Bounds on the lowest ²A₁ and ⁴B₂ levels of He₂H₃⁴⁺ (flat bow tie, R = 1.5 bohr)

Three electrons move in the continuum around fixed nuclei: the equilateral triangles H(1)–He(1)–He(2) and H(1)–H(2)–H(3), of side R, point in opposite directions from H(1), in one plane, with He(1) on the same side as H(2), where R = 1.5. In atomic units Ĥ = h₁ + h₂ + h₃ + 1/r₁₂ + 1/r₁₃ + 1/r₂₃, with h = −∇²/2 − 1/r_H(1) − 2/r_He(1) − 2/r_He(2) − 1/r_H(2) − 1/r_H(3). Energies omit the nuclear repulsion, 3·1/1.5 + 2·2/1.5 + 4/1.5 + 2·2/2.598 + 2·2/3 ≈ 10.206. The point group is C2v, with H(1) at (0, 0, −0.37), He(1) at (0, 0.75, 0.93) and H(2) at (0, 0.75, −1.67) and the others placed by symmetry. In each of the sectors ²A₁ (totally symmetric) and ⁴B₂ (transforming like y), the levels are E₀ ≤ E₁ ≤ …, with each multiplet counted once. Enclose E₀.

Bounds are rounded outwards (lower ones and ρ down, upper ones up). Percentage gaps come from the printed numbers.

The simplest bound unites the centres. With the hydrogen-like g_A = −∇²/2 − 7/r_A, h = (1/7)g_H(1) + (2/7)g_He(1) + (2/7)g_He(2) + (1/7)g_H(2) + (1/7)g_H(3), so dropping the repulsion and filling each g's shells gives at least −55.125 for doublets (1s² 2s) and −36.75 for quartets (1s 2s 2p). The states of h below −1.19 are counted by the eigenvalues above 1 of its Birman–Schwinger kernel. Expanding that in 1925 Sturmians, with a bound on the rest, shows that eigenvalue number 28 is at most 0.983, so there are only 27: 12×a₁ + 6×b₂ + 6×b₁ + 3×a₂. Gaussian orbitals |i⟩ approximate those, and 3×b₂ + 3×a₁ + b₁ + a₂ more allow for correlation. Bounds on their residuals prove h ≥ Σ eᵢ|i⟩⟨i| − 1.19(1 − P), where P projects on all 35. These are the main ones used below, with their radius about the centre of charge, their mean inverse distance from each kind of centre (which shows where they sit) and their e:

orbital | √⟨r²⟩ | ⟨1/r_H(1)⟩ | ⟨1/r_He(1)⟩ | ⟨1/r_H(2)⟩ | e
1a₁ | 1.21 | 0.85 | 1.32 | 0.40 | −5.161
1b₂ | 1.42 | 0.67 | 1.44 | 0.37 | −4.181
2a₁ | 1.39 | 1.24 | 0.66 | 0.77 | −3.843
1b₁ | 1.65 | 0.69 | 0.67 | 0.42 | −2.901
3a₁ | 1.9 | 0.84 | 0.56 | 0.82 | −2.864
2b₂ | 1.9 | 0.68 | 0.50 | 0.79 | −2.677
4a₁ | 2.1 | 0.56 | 0.60 | 0.40 | −2.342
1a₂ | 2.2 | 0.51 | 0.54 | 0.37 | −2.032

Without repulsion a configuration has its bare energy, the sum of its e. Bazley's projection restores part of the repulsion: by Cauchy–Schwarz, 1/r₁₂ is at least the operator that is (Q r₁₂ Q)⁻¹ on a set Q of orbital pairs and 0 elsewhere. One use of it is to split Ĥ into pairs, as half the sum of hᵢ + hⱼ + 2/rᵢⱼ. Each term is then above −8.093 (³B₂) as a triplet and −8.638 (¹A₁) as a singlet. That gives (3/4)(−8.093 − 8.638) ≥ −12.549 for doublets, which have on average 3/2 pairs of each kind, and (3/2)(−8.093) ≥ −12.140 for quartets, whose three pairs are all triplets. With the three projected repulsions kept together, a state with an electron outside P is only known to lie above the other two electrons' bound plus that electron's −1.19. That is a ceiling on the bounds, at −9.424 − 1.19 = −10.614 for doublets and −8.704 − 1.19 = −9.894 for quartets. With all pairs in Q, the sectors with the lowest bounds are:

sector | lowest configuration | bare | configurations | E₀ ≥
²A₁ | (1a₁)² 2a₁ | −5.161 − 5.161 − 3.843 = −14.165 | 3814 | −12.183
²B₂ | (1a₁)² 1b₂ | −5.161 − 5.161 − 4.181 = −14.503 | 3690 | −12.143
²B₁ | (1a₁)² 1b₁ | −5.161 − 5.161 − 2.901 = −13.223 | 3446 | −11.192
²A₂ | (1a₁)² 1a₂ | −5.161 − 5.161 − 2.032 = −12.354 | 3330 | ceiling
⁴B₂ | 1a₁ 1b₂ 2a₁ | −5.161 − 4.181 − 3.843 = −13.185 | 1692 | −11.530
⁴A₁ | 1a₁ 1b₂ 2b₂ | −5.161 − 4.181 − 2.677 = −12.019 | 1652 | −10.541
⁴A₂ | 1a₁ 1b₂ 1b₁ | −5.161 − 4.181 − 2.901 = −12.243 | 1597 | −10.510
⁴B₁ | 1a₁ 2a₁ 1b₁ | −5.161 − 3.843 − 2.901 = −11.905 | 1604 | −10.326

The next bare energies in ²A₁ are 1a₁ (1b₂)² at −13.523, (1a₁)² 3a₁ at −13.186 and 1a₁ (2a₁)² at −12.847. The next bare energies in ⁴B₂ are 1a₁ 1b₂ 3a₁ at −12.206, 1a₁ 1b₂ 4a₁ at −11.684 and 1a₁ 2a₁ 2b₂ at −11.681. With Q limited to pairs of the lowest orbitals (59 s in all), the ceiling and the first two levels' bounds are:

orbitals | ²A₁ ceiling | E₀ ≥ | E₁ ≥ | ⁴B₂ ceiling | E₀ ≥ | E₁ ≥
2 | −10.689 | −13.343 | −12.849 | −10.195 | −12.597 | −11.683
3 | −10.678 | −12.353 | −12.291 | −9.942 | −11.620 | −11.617
4 | −10.675 | −12.350 | −12.287 | −9.942 | −11.620 | −11.617
6 | −10.668 | −12.262 | −11.821 | −9.939 | −11.602 | −11.092
9 | −10.651 | −12.239 | −11.443 | −9.926 | −11.584 | −10.718
13 | −10.647 | −12.229 | −11.369 | −9.919 | −11.568 | −10.662
27 | −10.638 | −12.214 | −11.344 | −9.913 | −11.558 | −10.640
31 | −10.627 | −12.202 | −11.309 | −9.896 | −11.535 | −10.615
35 | −10.614 | −12.183 | −11.289 | −9.894 | −11.530 | −10.606

For a normalized ψ of K symmetrized correlated Gaussians, λ = ⟨Ĥ⟩ is an upper bound and r = (Ĥ − λ)ψ is the residual. If λ < ρ ≤ E₁, then (Ĥ − E₀)(Ĥ − ρ) ≥ 0, which gives Temple's E₀ ≥ λ − ‖r‖²/(ρ − λ). Even with half its kinetic energy, h is certified to stay above −7.9. So with T the electrons' kinetic energy and any s > 0, Ĥ + c ≥ (T + s)/2 for c = 23.7 + s/2. Dividing the product by Ĥ + c discounts the residual's short wavelengths, and gives the weighted bound E₀ ≥ λ − μ(ρ + c)/(ρ − λ) for a certified μ ≥ 2⟨r|(T + s)⁻¹|r⟩. Both norms are rounded up far enough to cover the rounding of λ.

²A₁ has ρ = −11.289, s = 5 and c = 26.2:

K | λ | ‖r‖² | μ | Temple's bound | weighted bound | seconds
2 | −11.873 | 8.73 | 0.285 | −26.9 | −19.150 | 0.2
4 | −11.951 | 6.90 | 0.188 | −22.4 | −16.186 | 0.5
8 | −12.039 | 6.09 | 0.111 | −20.16 | −14.246 | 1.2
16 | −12.078 | 3.85 | 0.0516 | −16.96 | −13.054 | 2.9
32 | −12.098 | 2.59 | 0.0205 | −15.30 | −12.476 | 8.7
64 | −12.107 | 1.66 | 0.00799 | −14.14 | −12.253 | 34
128 | −12.1103 | 0.931 | 0.00246 | −13.25 | −12.1550 | 140

In the last row ρ − λ = 0.8213, so the weighted bound subtracts 0.00246·14.911/0.8213 ≤ 0.0447.

⁴B₂ has ρ = −10.606, s = 5 and c = 26.2:

K | λ | ‖r‖² | μ | Temple's bound | weighted bound | seconds
2 | −11.280 | 10.6 | 0.266 | −27.1 | −17.435 | 0.2
4 | −11.366 | 7.19 | 0.137 | −20.83 | −14.178 | 0.5
8 | −11.439 | 5.47 | 0.0798 | −18.01 | −12.933 | 1.2
16 | −11.473 | 3.64 | 0.0379 | −15.68 | −12.155 | 3.1
32 | −11.488 | 2.83 | 0.0145 | −14.70 | −11.745 | 9.8
64 | −11.4944 | 1.40 | 0.00406 | −13.08 | −11.5657 | 38
128 | −11.4960 | 0.732 | 0.00118 | −12.319 | −11.5167 | 140

In the last row ρ − λ = 0.8900, so the weighted bound subtracts 0.00118·15.594/0.8900 ≤ 0.0207.

Here are the lower bounds together. In brackets is each one's gap to the best upper bound, relative to the ionization energy (the ion's ground energy, from a separate trial function, less this level's upper bound: −9.375 + 12.110 = 2.735 for ²A₁) and the mean electron repulsion (1.578 for ⁴B₂).

method | ²A₁ | ⁴B₂
united centres | −55.125 (1573%) | −36.75 (1600%)
bare | −14.165 (75%) | −13.185 (107%)
pairs | −12.549 (16%) | −12.140 (41%)
Bazley, 35 orbitals | −12.183 (2.7%) | −11.530 (2.2%)
Temple | −13.25 (42%) | −12.319 (52%)
weighted | −12.1550 (1.6%) | −11.5167 (1.3%)
E₀ ∈ | [−12.1550, −12.1103] | [−11.5167, −11.4960]

⁴B₂ − ²A₁ is in [0.5936, 0.6590], and the first row whose bound on ⁴B₂ proves that order is "Bazley, 35 orbitals". Adding at least 10.206 for the centres puts ²A₁ above −1.949, at least 2.898 above separated ground-state He + He⁺ + H⁺ + H⁺ + H⁺ (at most −(2 − 5/16)² − 2 ≤ −4.847, by a screened 1s² trial function). Adding at least 10.206 for the centres puts ⁴B₂ above −1.311, at least 3.189 above separated ground-state He⁺ + He⁺ + H + H⁺ + H⁺ (−2 − 2 − 1/2 = −4.5). With only ²B₂ ≥ −12.143 from Bazley's projection, this does not prove ²A₁ to be the lowest doublet. The lowest quartet is ⁴B₂, as the same methods give ⁴A₁ ≥ −10.541, ⁴A₂ ≥ −10.510 and ⁴B₁ ≥ −10.326. The last trial functions have these means, which are not bounds (Σ runs over the electrons or their pairs, and equivalent centres are averaged):

state | kinetic energy | r₁₂ | Σ1/rᵢⱼ | Σ1/r_H(1) | Σ1/r_He(1) | Σ1/r_H(2)
²A₁ | 4.565 | 2.04 | 1.843 | 2.626 | 3.122 | 1.703
⁴B₂ | 5.768 | 2.18 | 1.578 | 2.503 | 3.254 | 1.662